A spin glass with local fields on the triangular lattice, repeating every 12 sites

The infinite triangular lattice consists of the integer points (x, y), with metric R² = x² + xy + y². Spins σ = ±1 have H = −Σ J σσ′ − Σ η σ, with bonds on the pairs at R² = 1. The couplings have periods (4,0) and (0,3). Counting x from 0 along each row, the rows y = 0 to 2 of a cell are abcd, efgh, ijkl. Two letters name a bond, which may cross into the next cell. Unless listed, J = 1 and η = 0.

Sample 1: J = −1 on bj, bk, gh, gj, gk; η = −2 on a, e, f; η = 2 on c, j.
Sample 2: J = −1 on ad, ah, ai, bj, dg, el, hl; η = −1 on c, j; η = −2 on e; η = 2 on b, f.
Sample 3: J = −1 on ab, bf, di, fj, gh, gj, hk, kl; η = −1 on j; η = 1 on c; η = 2 on d, i.
Sample 4: J = −1 on aj, cl, kl; η = −1 on c, f; η = 1 on d.

Bound each sample's ground-state energy per cell, E₀, over all configurations of the infinite lattice.

Per cell, E = −S + 2W, where S is the sum of the strengths |J| and |η|, and W is that sum over the broken (positive) terms. A loop with a negative product of J, or a path [a…b] with a negative product of J and its two end fields, must break one of these terms. If such loops and paths are weighted so that those through each term add to at most its strength, their total weight is at most W. Those tried here repeat no letter, paths have at most 6 terms, and loops must close in the infinite lattice.

Sample 1 has S = 46. Its shortest candidates have 3 terms ([aj], [cf], [fj], abj, bck, dgh, fgj), and the best weights give W ≥ 5. Breaking aj, bc, cf, dg, fj in every cell would pay for these, but gives abji no break. Allowing up to 4, 5 terms (33, 135 candidates) gives 8, 9.
The certificate puts weight 1 on abj, bck, fgj, [cf], dgkh, [fij], adcgh, [clie], [elkj]. So E₀ ≥ −46 + 2·9 = −28.
Setting σ = +1 only on j, k breaks aj, ck, fj, gh, hk, ij, kl, c (a single letter is a field), so W = 9 and E₀ = −28. The shortest loops and paths proved 56% of W. A ground state can break terms with spare strength only at zero density, and here these are ae, ai, be, bf, di, dl, ef, eh, hl, a.

Sample 2 has S = 44. Its shortest candidates have 3 terms ([bc], [be], [cf], [ef], [fj], abj, aeh, aij, bjk, cdg, dgh, eil, hkl), and the best weights give W ≥ 10. Breaking ae, ai, be, bj, dg, ef, ei, fj, hk, c in every cell would pay for these, but gives adij no break. Allowing up to 4, 5, 6 terms (48, 139, 465 candidates) gives 10, 21/2, 11.
The certificate puts weight 1 on aeh, cdg, eil, hkl, [be], [ef], [fj], adij, bckj, [bfc], abkgfi. So E₀ ≥ −44 + 2·11 = −22.
Setting σ = +1 on the whole cell breaks ad, ah, ai, bj, dg, el, hl, c, e, j, so W = 11 and E₀ = −22. The shortest loops and paths proved 91% of W. Strength is spare on cl, dh, dl, gh, gj.

Sample 3 has S = 42. Its shortest candidates have 3 terms ([di], [ij], abe, abj, adi, bcf, bef, ckl, dgh, dil, fij, gjk), and the best weights give W ≥ 7. Breaking ab, bf, ck, dg, di, gj, ij in every cell would pay for these, but gives aifj no break. Allowing up to 4 terms (39 candidates) gives 8.
The certificate puts weight 1 on abe, bcf, ckl, dil, dgh, gjk, [ij], aifj. So E₀ ≥ −42 + 2·8 = −26.
Setting σ = −1 only on b, j, k breaks aj, bc, be, ck, di, gh, gk, ij, so W = 8 and E₀ = −26. The shortest loops and paths proved 88% of W. Strength is spare on ad, ah, bj, bk, cd, cg, ef, eh, ei, el, fg, hk, hl, c, d, i.

Sample 4 has S = 39. Its shortest candidates have 3 terms ([cd], abj, aij, cdl, hkl), and the best weights give W ≥ 3. Breaking aj, cd, hk in every cell would pay for these, but gives cgdl no break. Allowing up to 4 terms (19 candidates) gives 4.
The certificate puts weight 1 on abj, cdl, hkl, [dgf]. So E₀ ≥ −39 + 2·4 = −31.
Setting σ = −1 on the whole cell breaks aj, cl, kl, d, so W = 4 and E₀ = −31. The shortest loops and paths proved 75% of W.

All this took 0.3 s, with the cell's loops and paths already listed.